The mean square radius and inner probability of an exciton in Haken's polaron potential, for l = 1

One particle moves in the 3D continuum with H = −½∇² + V, where V = −1/r − exp(−2r)/(6r) − exp(−4r)/(6r). Its lowest state with angular momentum l = 1 is ψ, with energy E₀. Enclose the mean square radius ⟨r²⟩ and the inner probability P that r < 5, using trial functions that are r exp(−κr) times a polynomial of n terms. Bounds are rounded outwards. Widths are taken from the printed bounds; other table entries, intermediate steps and diagnostics use unrounded values.

The bound τ is rounded up, except where it multiplies another number. The table's energies E are rounded up too.

The exponentials are at most 1, so V ≥ −4/(3r), and the second l = 1 level is at least that Coulomb problem's, β = −8/81.

Take the radial trial function φ = g = r exp(−r/2). Averages over the density g²r² are [rᵏ exp(−μr)] = (1/24)(k + 4)!/(1 + μ)^(k + 5). Hφ = hg, with h = −1/8 − exp(−2r)/(6r) − exp(−4r)/(6r). So E = [h] = −1/8 − 1/1944 − 1/15000 = −152581/1215000 ≈ −0.12558, and [h²] = 1/64 + 1/7776 + 1/54000 + 1/60000 + 1/74088 + 1/314928 ≈ 0.0158055, which before rounding leaves the variance σ² ≈ 3.4854×10⁻⁵. By Temple and Eckart, φ's angle to ψ has tan θ ≤ τ = σ/(β − E) = 0.0059037/0.026816 ≈ 0.2202.

A small angle alone does not bound an unbounded A. But expanding ⟨ψ|A|φ⟩ about either state shows that their means differ by at most τ(Δ + Δ_ψ), where Δ and Δ_ψ are the standard deviations of A in φ and ψ. For A = r², φ has ⟨A⟩ = 30 and ⟨A²⟩ = 1680, so Δ = 27.93. The gap limits ψ's spread: Aψ's excited part has the energy ½⟨A′²⟩, so Δ_ψ² ≤ ⟨A′²⟩/(2(β − E)) = 74.58⟨r²⟩. The unknown X = ⟨r²⟩ then obeys X ≤ 36.15 + 1.901√X, so X ≤ 49.53. From below, A ≥ 0 is enough (Weinhold): ⟨A⟩ ≥ ⟨ψ|A|φ⟩²/30.00 ≥ (30.00 − 0.2202×27.93)²/(30.00(1 + τ²)) ≈ 18.08.

In φ, P = 1 − (523/8) exp(−5) ≈ 0.5595 = sin²(0.8450). A projector's angle changes by at most θ ≤ 0.2168, so P lies in [0.345, 0.763].

Each row takes the round κ with the least τ, in a range set by a numerical estimate of ⟨r⟩, with round coefficients up to n = 2 and Ritz vectors beyond, all evaluated in exact rationals. The times leave out the search:
n | κ | ms | E | σ | τ | ⟨r²⟩ in φ | in ψ | P in φ | in ψ
1 | 1/2 | 0.4 | −0.125581 | 0.00590 | 0.221 | 30.00 | [18.0, 49.6] | 0.5595 | [0.345, 0.763]
2 | no smaller τ found | – | – | – | – | – | – | – | –
3 | 5/8 | 4 | −0.125590 | 0.00294 | 0.110 | 29.40 | [23.5, 38.3] | 0.5651 | [0.456, 0.672]
4 | no smaller τ found | – | – | – | – | – | – | – | –
6 | 3/4 | 10 | −0.125598 | 0.00203 | 0.0755 | 29.63 | [25.4, 35.6] | 0.5655 | [0.490, 0.640]
8 | 4/5 | 16 | −0.125598 | 0.000881 | 0.0329 | 29.64 | [27.8, 32.2] | 0.5654 | [0.532, 0.598]
12 | 1 | 32 | −0.125598 | 0.000165 | 0.00614 | 29.64 | [29.29, 30.10] | 0.5654 | [0.559, 0.572]

The last intervals are 2.7% and 2.3% of their middles wide. Finite differences (uncertified) give ⟨r²⟩ = 29.64 and P = 0.5654, and the rest of the spectrum from −0.0558, so β keeps 38% of the gap. The worked φ's true tan θ is 0.0081, against 0.23. For ⟨r²⟩, the true Δ_ψ is 27.7, against the last row's bound of 47.4.